Proving Temple's hypothesis for ¹Σ⁺, ³Σ⁺, ³Π and ¹Π in BeHe⁴⁺ at R = 3 bohr

Two electrons move in the continuum around fixed nuclei: Be and He are a distance R apart, where R = 3. In atomic units Ĥ = h₁ + h₂ + 1/r₁₂, with h = −∇²/2 − 4/r_Be − 2/r_He. Energies omit the nuclear repulsion, 8/3 ≈ 2.667. The point group is C∞v, of whose rotations about the z axis only multiples of 45° are used to sort the states. In each of the sectors ¹Σ⁺ (totally symmetric), ³Σ⁺, ³Π (transforming like x) and ¹Π, the levels are E₀ ≤ E₁ ≤ …, with each multiplet counted once. How much repulsion must a bound on E₁ keep for Temple's inequality to bound E₀?

Bounds are rounded outwards (lower ones and ρ down, upper ones up). Gaps and widths come from the printed numbers, and the gaps are rounded up.

For a normalized ψ of K symmetrized correlated Gaussians, λ = ⟨Ĥ⟩ is an upper bound and r = (Ĥ − λ)ψ is the residual. If λ < ρ ≤ E₁, then (Ĥ − E₀)(Ĥ − ρ) ≥ 0, which gives Temple's E₀ ≥ λ − ‖r‖²/(ρ − λ). Even with half its kinetic energy, h is certified to stay above −18.5. So with T the electrons' kinetic energy and any s > 0, Ĥ + c ≥ (T + s)/2 for c = 37 + s/2. Dividing the product by Ĥ + c discounts the residual's short wavelengths, and gives the weighted bound E₀ ≥ λ − μ(ρ + c)/(ρ − λ) for a certified μ ≥ 2⟨r|(T + s)⁻¹|r⟩. Both norms are rounded up far enough to cover the rounding of λ.

The states of h below −1.18 are counted by the eigenvalues above 1 of its Birman–Schwinger kernel. Expanding that in 1300 Sturmians, with a bound on the rest, shows that eigenvalue number 19 is at most 0.946, so there are only 18: 8×σ + 4×π + δ. Gaussian orbitals |i⟩ approximate those, and 4×π + 8×σ + δ more, marked °, allow for correlation. Bounds on their residuals prove h ≥ Σ eᵢ|i⟩⟨i| − 1.18(1 − P), where P projects on all 36. These are the main ones used below, with their radius about the centre of charge, their mean inverse distance from each kind of centre (which shows where they sit) and their e:

orbital | √⟨r²⟩ | ⟨1/r_Be⟩ | ⟨1/r_He⟩ | e
1σ | 1.09 | 4.00 | 0.33 | −8.668
2σ | 2.00 | 0.39 | 1.84 | −3.384
3σ | 1.40 | 0.94 | 0.66 | −2.793
1π | 1.62 | 1.00 | 0.33 | −2.653
4σ | 2.1 | 1.02 | 0.27 | −2.531
2π | 2.3 | 0.44 | 0.55 | −1.762
5σ | 2.2 | 0.58 | 0.68 | −1.541
6σ | 3.0 | 0.39 | 0.44 | −1.540
3π | 3.3 | 0.47 | 0.25 | −1.356
7σ | 3.5 | 0.35 | 0.50 | −1.316
4π | 3.0 | 0.41 | 0.46 | −1.244
5π° | 2.6 | 0.63 | 0.64 | −0.768
9σ° | 2.8 | 0.46 | 0.53 | −0.730
10σ° | 2.6 | 0.67 | 0.70 | −0.668
7π° | 1.9 | 1.10 | 0.45 | −0.040
13σ° | 1.9 | 0.70 | 1.27 | 0.049
8π° | 1.3 | 2.81 | 0.33 | 3.820

Without repulsion a configuration has its bare energy, the sum of its e. A state with an electron outside P is only known to lie above −8.668 − 1.18 = −9.848, a ceiling on every bound from these orbitals. Bazley's projection restores part of the repulsion: by Cauchy–Schwarz, 1/r₁₂ is at least the operator that is (Q r₁₂ Q)⁻¹ on a set Q of configurations and 0 elsewhere, so that replacement lowers every level. A bound is set either by an eigenvalue of the matrix inside Q or by something left outside. Q starts from the lowest two configurations. Each later step adds the lowest one outside if that holds the bound down, and otherwise the one that gains most at that step. The first few give a certificate: with their bare energies D on a diagonal and a rounded matrix M ≥ Q r₁₂ Q, completing squares in D + M⁻¹ − x leaves as many negative ones as there are eigenvalues below x. That is done with the exact M⁻¹ and shown rounded, without terms under 0.0005, and rounding M and x can leave it a little below the table's row for the same configurations. The conclusions use each table's last row, and not these short certificates. Each table also shows how far below λ the two bounds on E₀ fall with that ρ, rounded up.

¹Σ⁺ has 16·17/2 (σ⊗σ) + 8·9/2 (π⊗π) + 2·3/2 (δ⊗δ) = 175 configurations. With K = 128 (13 s), λ = −14.99025746, ‖r‖² = 1.14, s = 10, c = 42 and μ = 6.31×10⁻⁷.

added to Q | its bare energy | ρ set by | ρ | ρ − λ | Temple gap | weighted gap
nothing |  | 1σ 2σ | −12.052 | 2.93825746 | 0.388 | 0.00000644
(1σ)² | −8.668 − 8.668 = −17.336 | 1σ 2σ | −12.052 | 2.93825746 | 0.388 | 0.00000644
1σ 2σ | −8.668 − 3.384 = −12.052 | Q's matrix | −11.702 | 3.28825746 | 0.347 | 0.00000582
1σ 3σ | −8.668 − 2.793 = −11.461 | Q's matrix | −11.697 | 3.29325746 | 0.347 | 0.00000581
1σ 6σ | −8.668 − 1.540 = −10.208 | Q's matrix | −11.695 | 3.29525746 | 0.346 | 0.00000581
1σ 9σ° | −8.668 − 0.730 = −9.398 | Q's matrix | −11.693 | 3.29725746 | 0.346 | 0.00000580
1σ 13σ° | −8.668 + 0.049 = −8.619 | Q's matrix | −11.693 | 3.29725746 | 0.346 | 0.00000580
all 175 |  | Q's matrix | −11.689 | 3.30125746 | 0.346 | 0.00000580

Dropping the repulsion already gives ρ > λ. For the first three, with x = −11.697:

rows of M | rows of M⁻¹, to four decimals | diagonal of D + M⁻¹ − x
0.548  −0.028  −0.101 | 1.8513  0.0414  0.1321 | −3.7877
−0.028  2.859  −0.504 | 0.0414  0.3716  0.1217 | 0.0166
−0.101  −0.504  1.574 | 0.1321  0.1217  0.6828 | 0.9188

The quadratic form is about −3.788(v₁ − 0.011v₂ − 0.035v₃)² + 0.923(v₃ + 0.133v₂)² + 0.0007v₂². Outside Q nothing is below 1σ 4σ at −11.199, so E₁ ≥ −11.697.

³Σ⁺ has 16·15/2 (σ⊗σ) + 8·7/2 (π⊗π) + 2·1/2 (δ⊗δ) = 149 configurations. With K = 128 (11 s), λ = −11.687882, ‖r‖² = 1.17, s = 10, c = 42 and μ = 4.58×10⁻⁶.

added to Q | its bare energy | ρ set by | ρ | ρ − λ | Temple gap | weighted gap
nothing |  | 1σ 3σ | −11.461 | 0.226882 | 5.16 | 0.000617
1σ 2σ | −8.668 − 3.384 = −12.052 | 1σ 3σ | −11.461 | 0.226882 | 5.16 | 0.000617
1σ 3σ | −8.668 − 2.793 = −11.461 | 1σ 4σ | −11.199 | 0.488882 | 2.40 | 0.000289
1σ 4σ | −8.668 − 2.531 = −11.199 | Q's matrix | −10.800 | 0.887882 | 1.32 | 0.000161
1σ 5σ | −8.668 − 1.541 = −10.209 | Q's matrix | −10.781 | 0.906882 | 1.30 | 0.000158
1σ 10σ° | −8.668 − 0.668 = −9.336 | Q's matrix | −10.772 | 0.915882 | 1.28 | 0.000157
1σ 7σ | −8.668 − 1.316 = −9.984 | Q's matrix | −10.764 | 0.923882 | 1.27 | 0.000155
all 149 |  | Q's matrix | −10.729 | 0.958882 | 1.23 | 0.000150

Dropping the repulsion already gives ρ > λ. For the first three, with x = −10.801:

rows of M | rows of M⁻¹, to four decimals | diagonal of D + M⁻¹ − x
2.862  −0.493  −0.030 | 0.3691  0.1133  0.0155 | −0.8819
−0.493  1.620  −0.099 | 0.1133  0.6546  0.0474 | −0.0054
−0.030  −0.099  1.440 | 0.0155  0.0474  0.6980 | 0.3000

The quadratic form is about −0.882(v₁ − 0.128v₂ − 0.018v₃)² + 0.300(v₃ + 0.164v₂)² + 0.0011v₂². Outside Q nothing is below 1σ 5σ at −10.209, so E₁ ≥ −10.801, against the table's −10.800.

³Π has 16·8 (σ⊗π) + 8·2 (π⊗δ) = 144 configurations. With K = 256 (42 s), λ = −10.49639, ‖r‖² = 1.67, s = 10, c = 42 and μ = 1.63×10⁻⁵. This ψ also reaches ³Φ, which Bazley's bound puts above −9.848.

added to Q | its bare energy | ρ set by | ρ | ρ − λ | Temple gap | weighted gap
nothing |  | 1σ 2π | −10.430 | 0.06639 | 25.2 | 0.00776
1σ 1π | −8.668 − 2.653 = −11.321 | 1σ 2π | −10.430 | 0.06639 | 25.2 | 0.00776
1σ 2π | −8.668 − 1.762 = −10.430 | Q's matrix | −10.051 | 0.44539 | 3.75 | 0.00117
1σ 5π° | −8.668 − 0.768 = −9.436 | Q's matrix | −10.042 | 0.45439 | 3.68 | 0.00115
1σ 4π | −8.668 − 1.244 = −9.912 | Q's matrix | −10.036 | 0.46039 | 3.63 | 0.00114
1σ 7π° | −8.668 − 0.040 = −8.708 | Q's matrix | −10.032 | 0.46439 | 3.60 | 0.00113
1σ 8π° | −8.668 + 3.820 = −4.848 | Q's matrix | −10.031 | 0.46539 | 3.59 | 0.00112
all 144 |  | Q's matrix | −10.024 | 0.47239 | 3.54 | 0.00111

Dropping the repulsion already gives ρ > λ. For the first three, with x = −10.043:

rows of M | rows of M⁻¹, to four decimals | diagonal of D + M⁻¹ − x
1.345  −0.272  −0.192 | 0.7714  0.0865  0.0729 | −0.5066
−0.272  2.766  −0.404 | 0.0865  0.3799  0.0678 | −0.0071
−0.192  −0.404  2.510 | 0.0729  0.0678  0.4149 | 1.0219

The quadratic form is about 1.022(v₃ + 0.071v₁ + 0.066v₂)² − 0.512(v₁ − 0.160v₂)² + 0.0015v₂². Outside Q nothing is below 1σ 3π at −10.024, so E₁ ≥ −10.043, against the table's −10.042.

¹Π has 16·8 (σ⊗π) + 8·2 (π⊗δ) = 144 configurations. With K = 256 (57 s), λ = −10.434680, ‖r‖² = 1.21, s = 10, c = 42 and μ = 1.23×10⁻⁵. This ψ also reaches ¹Φ, which Bazley's bound puts above −9.848.

added to Q | its bare energy | ρ set by | ρ | ρ − λ | Temple gap | weighted gap
nothing |  | 1σ 2π | −10.430 | 0.004680 | 259 | 0.082973
1σ 1π | −8.668 − 2.653 = −11.321 | 1σ 2π | −10.430 | 0.004680 | 259 | 0.082973
1σ 2π | −8.668 − 1.762 = −10.430 | Q's matrix | −10.044 | 0.390680 | 3.10 | 0.001007
1σ 5π° | −8.668 − 0.768 = −9.436 | Q's matrix | −10.033 | 0.401680 | 3.02 | 0.000979
1σ 4π | −8.668 − 1.244 = −9.912 | Q's matrix | −10.026 | 0.408680 | 2.97 | 0.000963
1σ 8π° | −8.668 + 3.820 = −4.848 | 1σ 3π | −10.024 | 0.410680 | 2.95 | 0.000958
1σ 3π | −8.668 − 1.356 = −10.024 | Q's matrix | −10.021 | 0.413680 | 2.93 | 0.000951
all 144 |  | Q's matrix | −10.010 | 0.424680 | 2.85 | 0.000927

Dropping the repulsion already gives ρ > λ. For the first three, with x = −10.034:

rows of M | rows of M⁻¹, to four decimals | diagonal of D + M⁻¹ − x
1.277  −0.292  −0.224 | 0.8220  0.1006  0.0905 | −0.4650
−0.292  2.759  −0.414 | 0.1006  0.3840  0.0728 | −0.0120
−0.224  −0.414  2.494 | 0.0905  0.0728  0.4212 | 1.0192

The quadratic form is about 1.019(v₃ + 0.089v₁ + 0.071v₂)² − 0.473(v₁ − 0.199v₂)² + 0.0015v₂². Outside Q nothing is below 1σ 3π at −10.024, so E₁ ≥ −10.034, against the table's −10.033.

Below, E₀ is enclosed by λ and the smallest gap. Separate Ritz calculations bound E₁ from above. The width of E₀'s enclosure is given relative to the ionization energy (the ion's ground energy, from a separate trial function, less this level's upper bound: −8.667 + 14.990 = 6.323 for ¹Σ⁺, −8.667 + 11.687 = 3.020 for ³Σ⁺, −8.667 + 10.496 = 1.829 for ³Π, −8.667 + 10.434 = 1.767 for ¹Π).

sector | leading configurations of E₀ → E₁ (uncertified) | E₀ | width | E₁ | E₁ − E₀
¹Σ⁺ | (1σ)² (98%) → 1σ 2σ (97%) | [−14.99026326, −14.99025746] | 0.000092% | [−11.689, −11.686] | [3.301, 3.305]
³Σ⁺ | 1σ 2σ (98%) → 1σ 3σ (91%) | [−11.688032, −11.687882] | 0.0050% | [−10.729, −10.723] | [0.958, 0.966]
³Π | 1σ 1π (92%) → 1σ 2π (90%) | [−10.49750, −10.49639] | 0.061% | [−10.024, −10.007] | [0.472, 0.491]
¹Π | 1σ 1π (86%) → 1σ 2π (85%) | [−10.435607, −10.434680] | 0.052% | [−10.01, −9.990] | [0.424, 0.446]

The second Ritz value of ψ's Gaussians, −11.375 in ¹Σ⁺ and −10.713 in ³Σ⁺, is above E₁ and would be a false ρ. The lowest triplet is ³Σ⁺, as the same methods give ³Π ≥ −10.49750 and at least −9.848 in every other sector.